Casimir bounds for Fe₈ as a triply bridged double cubane

All 8 sites are Fe³⁺ (s = 5/2). H = Σ J Sᵢ·Sⱼ over 15 bonds (model values, cm⁻¹):
J = 60 on 5–8, 6–8, 7–8
J = 20 on 2–7, 3–6, 4–5
J = 10 on 1–2, 1–3, 1–4, 2–3, 2–4, 3–4, 5–6, 5–7, 6–7
Bound E₀, the lowest of its 1,679,616 energies, by splitting H into solvable pieces.

Bounds are rounded outwards (lower ones down, upper ones up). Gaps, the slack and its shares come from the printed numbers.

If H is a sum of pieces, E₀ is at least the sum of their lowest eigenvalues. S(A) sums the spins on the sites A, so S(A)² = Σ s(s+1) + 2Σ Sᵢ·Sⱼ. Two such spins of sizes a and b, coupled to c (written a ⊗ b → c), have S(A)·S(B) = [c(c+1) − a(a+1) − b(b+1)]/2. Images are under the 6 symmetries generated by (3 4)(5 6) and (2 3)(6 7).

Minimizing each bond, E₀ ≥ −9×10×(5/2)×(5/2 + 1) − 3×20×(5/2)×(5/2 + 1) − 3×60×(5/2)×(5/2 + 1) = −2887.5. That would need S₂·S(1,3,4,7) = −4×8.75 = −35, below its minimum −27.5.

A star is a site with some of its neighbours. A linear program shares the couplings among stars:
  5 S₂·S(1,3,7) ≥ −5×(5/2)×(15/2 + 1) = −106.25; likewise S₂·S(1,4,7), S₃·S(1,2,6), S₃·S(1,4,6), S₄·S(1,2,5) and S₄·S(1,3,5)
  5 S₅·S(4,6,8) ≥ −5×(5/2)×(15/2 + 1) = −106.25; likewise S₅·S(4,7,8), S₆·S(3,5,8), S₆·S(3,7,8), S₇·S(2,5,8) and S₇·S(2,6,8)
  50 S₈·S(5,6,7) ≥ −50×(5/2)×(15/2 + 1) = −1062.5
Pairs in several pieces get their full J: 2×5 = 10 on 1–2, 2–3, 5–6; 4×5 = 20 on 2–7; 50 + 2×5 = 60 on 5–8 (and pairs equivalent by symmetry). So E₀ ≥ −6×106.25 − 6×106.25 − 1062.5 = −2337.5. No weights do better: ⟨Sᵢ·Sⱼ⟩ = −85/12 on 1–2, 1–3, 1–4, 5–8, 6–8, 7–8; −6.25 on 2–3, 2–4, 3–4, 5–6, 5–7, 6–7; −95/12 on 2–7, 3–6, 4–5 obeys all such inequalities at this energy. But it makes S(1,2,3,4)² = 35 + 2×(−3×85/12 − 3×6.25) = −45, below its minimum 0.

Adding triangles and tetrahedra:
  5 S(1,2,3,4)² ≥ 0
  20 S₈·S(5,6,7) ≥ −20×(5/2)×(15/2 + 1) = −425
  20 S₅·S(4,8) ≥ −20×(5/2)×(5 + 1) = −300; likewise S₆·S(3,8) and S₇·S(2,8)
  5 S(5,6,8)² ≥ 5×(1/2)×(3/2) = 3.75; likewise S(5,7,8)² and S(6,7,8)²
Pairs in several pieces get their full J: 2×20 + 2×10 = 60 on 5–8 (and pairs equivalent by symmetry). Subtract the squares' s(s+1) terms, 65×8.75 = 568.75. So E₀ ≥ −425 − 3×300 + 3×3.75 − 568.75 = −1882.5. Bicliques such as S(1,2)·S(3,4) gain nothing.

S(A)², S(B)² and S(A)·S(B) commute, so mixed pieces are solvable too, bonded or not:
  2.4 S(2,3,4)·S(1,5,6,7) + 2.1 S(2,3,4)² + 0.6 S(1,5,6,7)² is least at 11/2 ⊗ 10 → 9/2: 2.4×(−60.5) + 2.1×35.75 + 0.6×110 = −4.125
  −6.2 S₅·S(1,2,3,6,7) + 1.9 S(1,2,3,6,7)² is least at 5/2 ⊗ 7/2 → 6: −6.2×8.75 + 1.9×15.75 = −24.325 [3 images]
  −2.6 S₁·S(5,6,7) + 0.4 S(5,6,7)² is least at 5/2 ⊗ 15/2 → 10: −2.6×18.75 + 0.4×63.75 = −23.25
  −5 S₈·S(2,3,4) + S(2,3,4)² is least at 5/2 ⊗ 11/2 → 8: −5×13.75 + 35.75 = −33
  50 S₈·S(5,6,7) + 8.3 S(5,6,7)² is least at 5/2 ⊗ 15/2 → 5: 50×(−21.25) + 8.3×63.75 = −533.375
  10 S₅·S(4,8) + 2.5 S(4,8)² is least at 5/2 ⊗ 5 → 5/2: 10×(−15) + 2.5×30 = −75 [3 images]
Pairs in several pieces get their full J: 2×3.8 + 2.4 = 10 on 1–2; 2×3.8 + 1.2 − 2.6 − 6.2 = 0 on 1–5; 4.2 + 3.8 + 2 = 10 on 2–3; 3.8 + 2.4 − 6.2 = 0 on 2–5; 10 + 2×3.8 + 2.4 = 20 on 2–7; 5 − 5 = 0 on 2–8; 16.6 + 3.8 + 1.2 + 0.8 − 2×6.2 = 10 on 5–6; 50 + 10 = 60 on 5–8 (and pairs equivalent by symmetry). Subtract the squares' s(s+1) terms, 81.3×8.75 = 711.375. So E₀ ≥ −4.125 − 3×24.325 − 23.25 − 33 − 533.375 − 3×75 − 711.375 = −1603.1.

Any state's mean energy bounds E₀ from above. A collinear state with 2, 3, 4, 8 down frustrates 2–3, 2–4, 3–4, 5–6, 5–7, 6–7 and gives −3×375 − 3×125 − 3×62.5 + 6×62.5 = −1312.5. In a coupled state Sᵢ acts as gᵢS(A) (projection theorem), with g = 1 at first. Joining A to B adds the energy K times the product S(A)·S(B), where K = Σ J gᵢgⱼ over the bonds between them:
  Align S(2,3,4) to 15/2: g = 1/3, inner bonds 3×10×6.25 = 187.5.
  Align S(5,6,7) to 15/2: g = 1/3, inner bonds 3×10×6.25 = 187.5.
  S₁ with S(2,3,4), 5/2 ⊗ 15/2 → 5: product (30 − 8.75 − 63.75)/2 = −21.25, K = 3×10×(1/3) = 10, energy −212.5; g scales by (8.75 − 21.25)/30 = −5/12 and 17/12.
  S(1,2,3,4) with S₈, 5 ⊗ 5/2 → 15/2: product (63.75 − 30 − 8.75)/2 = 12.5, K = 0, energy 0; g scales by (30 + 12.5)/63.75 = 2/3 and 1/3.
  S(1,2,3,4,8) with S(5,6,7), 15/2 ⊗ 15/2 → 0: product (0 − 63.75 − 63.75)/2 = −63.75, K = 3×20×(17/54)×(1/3) + 3×60×(1/3)×(1/3) = 710/27, energy −30175/18.
So E₀ ≤ 2×187.5 − 212.5 − 30175/18 = −13625/9, with S = 0.

method | certified E₀ | relative gap to −1570.1
15 bonds | ≥ −2887.5 | 84%
+ 74 stars | ≥ −2337.5 | 49%
+ 10 triangles and tetrahedra | ≥ −1882.5 | 20%
+ 9 bicliques | ≥ −1882.5 | 20%
10 pieces as above | ≥ −1603.1 | 2.1%
best mixed pieces found (0.1 s) | ≥ −1602.0 | 2.0%
SDP, ⟨O†O⟩ ≥ 0 for O linear in the spins (9 moments, <0.1 s) | ≥ −1862.4 | 19%
SDP, O quadratic (100 moments, 0.1 s) | ≥ −1580.9 | 0.69%
collinear | ≤ −1312.5 | 16%
coupled | ≤ −1513.8 | 3.6%
matrix-product state (80 multiplets kept, S = 1, 2 s) | ≤ −1570.1 | 0

Uncertified ⟨Sᵢ·Sⱼ⟩, averaged over images, in the matrix-product state (coupled state in brackets): −5.66 (−7.08) on 1–2, 2.65 (6.25) on 2–3, −7.24 (−6.69) on 2–7, 4.98 (6.25) on 5–6, −6.64 (−7.08) on 5–8. The last split's slack, −1570.1 + 1603.1 = 33, divides among its pieces by how far their means in that state (from unrounded correlations) exceed their minima:
piece | mean | minimum | share with images
10 S₅·S(4,8) + 2.5 S(4,8)² | −71.27 | −75 | 34%
−6.2 S₅·S(1,2,3,6,7) + 1.9 S(1,2,3,6,7)² | −20.98 | −24.325 | 30%
−5 S₈·S(2,3,4) + S(2,3,4)² | −29.2 | −33 | 12%
50 S₈·S(5,6,7) + 8.3 S(5,6,7)² | −529.8 | −533.375 | 11%
−2.6 S₁·S(5,6,7) + 0.4 S(5,6,7)² | −20.7 | −23.25 | 8%
2.4 S(2,3,4)·S(1,5,6,7) + 2.1 S(2,3,4)² + 0.6 S(1,5,6,7)² | −2.4 | −4.125 | 5%